The fourth heavy-hole miniband of a Ge/SiGe superlattice with ten layers in 24.5 nm

At zero in-plane momentum, a heavy hole's envelope u(z) has H = −(d/dz) p (d/dz) + V, with p = (38.1/m) meV nm² for a relative mass m. These model layers repeat without end:

layer | material | d (nm) | V (meV) | m
1 | Si0.3Ge0.7 | 1.5 | 210 | 0.22
2 | Ge | 4 | 0 | 0.2
3 | Si0.3Ge0.7 | 1.5 | 210 | 0.22
4 | Ge | 3 | 0 | 0.2
5 | Si0.3Ge0.7 | 1.5 | 210 | 0.22
6 | Ge | 3 | 0 | 0.2
7 | Si0.3Ge0.7 | 1.5 | 210 | 0.22
8 | Ge | 4 | 0 | 0.2
9 | Si0.3Ge0.7 | 0.5 | 210 | 0.22
10 | Ge | 4 | 0 | 0.2

Enclose miniband 4 for all Bloch vectors, in meV.

All bounds are rounded outwards (lower ones down, upper ones up). Widths, gaps and percentages come from the printed bounds.

A free (Neumann) cut lets u jump, so it can only lower the levels. A hard (Dirichlet) one forces u = 0, and can only raise them. Neither leaves any dependence on the Bloch vector. Cutting all ten interfaces leaves boxes with levels V + p(jπ/d)², from j = 0 if free and j = 1 if hard. Here p ≈ 173.18, 191, 173.18, 191, 173.18, 191, 173.18, 191, 173.18, 191 and pπ²/d² ≈ 760, 118, 760, 209, 760, 209, 760, 118, 6837, 118. Rounded outwards, the free levels start 0, 0, 0, 0, 0 and the hard ones 118, 118, 118, 209, 209.

Cutting through the middles of layers 1, 3, 5, 7 and 9 leaves five wells.

between layers | lowest free levels ≥ | lowest hard levels ≤
1 and 3 | 38.8, 153.9 | 65.6, 261.7
3 and 5 | 52.8, 209.4 | 99.1, 394.6
5 and 7 | 52.8, 209.4 | 99.1, 394.6
7 and 9 | 28.3, 145.8 | 76.9, 307.1
9 and 1 | 28.3, 145.8 | 76.9, 307.1

Sorted, these put miniband 4 in [52.8, 99.1] and miniband 5 above 52.8, which doesn't separate them.

Each level is certified by a count. A layer's solution with end values u and w gives ⟨H − E⟩ = a(u² + w²) − 2buw, where q = √(|E − V|/p), a = pq cot qd and b = pq/sin qd (hyperbolic if E < V). Adding these forms gives an exact Schur complement, a cyclic matrix in which neighbouring interfaces couple by −b (the last by +b if u is antiperiodic). So the levels below E number Σ ⌊qd/π⌋, over layers with E > V, plus that matrix's negative pivots (Wittrick–Williams).

By Floquet theory the bottom of miniband 4 is the fourth antiperiodic level. At E = 67, with p and q unrounded in the later columns:

layer | E − V | q | qd | a | b
1 | −143 | 0.9087 | 1.363 | 179.42 | 86.18
2 | 67 | 0.5930 | 2.372 | −116.65 | 162.39
3 | −143 | 0.9087 | 1.363 | 179.42 | 86.18
4 | 67 | 0.5930 | 1.779 | −23.88 | 115.47
5 | −143 | 0.9087 | 1.363 | 179.42 | 86.18
6 | 67 | 0.5930 | 1.779 | −23.88 | 115.47
7 | −143 | 0.9087 | 1.363 | 179.42 | 86.18
8 | 67 | 0.5930 | 2.372 | −116.65 | 162.39
9 | −143 | 0.9087 | 0.454 | 369.88 | 334.73
10 | 67 | 0.5930 | 2.372 | −116.65 | 162.39

From the interface before layer 1, the diagonal is 62.77, 62.77, 62.77, 155.54, 155.54, 155.54, 155.54, 62.77, 253.23, 253.23 and the corner entry 162.39. These rounded entries have pivots 62.8, −55.6, 537, 142, 61.5, 34.7, −229, 95.2, −23.7, 53.6, of the same signs as the exact ones, so the count is 0 + 3 = 3 and the bottom is above 67.

The top of miniband 4 is the fourth periodic level. At E = 72.5:

layer | E − V | q | qd | a | b
1 | −137.5 | 0.8910 | 1.337 | 177.20 | 87.10
2 | 72.5 | 0.6169 | 2.468 | −147.14 | 188.31
3 | −137.5 | 0.8910 | 1.337 | 177.20 | 87.10
4 | 72.5 | 0.6169 | 1.851 | −33.79 | 122.28
5 | −137.5 | 0.8910 | 1.337 | 177.20 | 87.10
6 | 72.5 | 0.6169 | 1.851 | −33.79 | 122.28
7 | −137.5 | 0.8910 | 1.337 | 177.20 | 87.10
8 | 72.5 | 0.6169 | 2.468 | −147.14 | 188.31
9 | −137.5 | 0.8910 | 0.446 | 368.98 | 335.17
10 | 72.5 | 0.6169 | 2.468 | −147.14 | 188.31

From the interface before layer 1, the diagonal is 30.06, 30.06, 30.06, 143.41, 143.41, 143.41, 143.41, 30.06, 221.84, 221.84 and the corner entry −188.31. These rounded entries have pivots 30.1, −222, 190, 103, −1.2, 6407, 141, −23.7, 1717, −17.1, of the same signs as the exact ones, so the count is 0 + 4 = 4 and the top is below 72.5.

Bisecting on the same count gives the levels for each choice of cut:

cut at | bottom ≥ | top ≤ | excess over the last row's width | time
every interface | 0 | 209 | 3763% | –
every barrier | 52.8 | 99.1 | 756% | 0.96 s
middle of layer 1 only | 66.37 | 72.93 | 21% | 0.2 s on average
middle of layer 2 only | 62.3 | 84.4 | 309% | –
middle of layer 3 only | 65.36 | 72.59 | 34% | –
middle of layer 4 only | 66.8 | 77.2 | 92% | –
middle of layer 5 only | 64.8 | 85.2 | 277% | –
middle of layer 6 only | 62.3 | 75.1 | 137% | –
middle of layer 7 only | 63.71 | 73.55 | 82% | –
middle of layer 8 only | 66.1 | 83.7 | 225% | –
middle of layer 9 only | 63.76 | 72.49 | 61% | –
middle of layer 10 only | 62.4 | 84.9 | 316% | –
no cut | 67.03 | 72.44 | – | 0.1 s

The free cut in layer 7 loses about 3.3 at the bottom. Adding γu² just after it and subtracting γu² just before it changes nothing in the uncut crystal, but makes the bound 66.63 at γ = 160, 67.03 at γ = 320 and 66.83 at γ = 640 meV nm. These γ are chosen from the uncut crystal's edge state, as about half, once and twice its p(du/dz)/u ≈ 322 there.

With no cut, the bottom is also at most 67.04 and the top at least 72.43, so the width lies in [5.39, 5.41]. Miniband 3 ends in [62.36, 62.37], so the gap below lies in [4.66, 4.68]. Miniband 5 starts in [85.29, 85.30], so the gap above lies in [12.85, 12.87].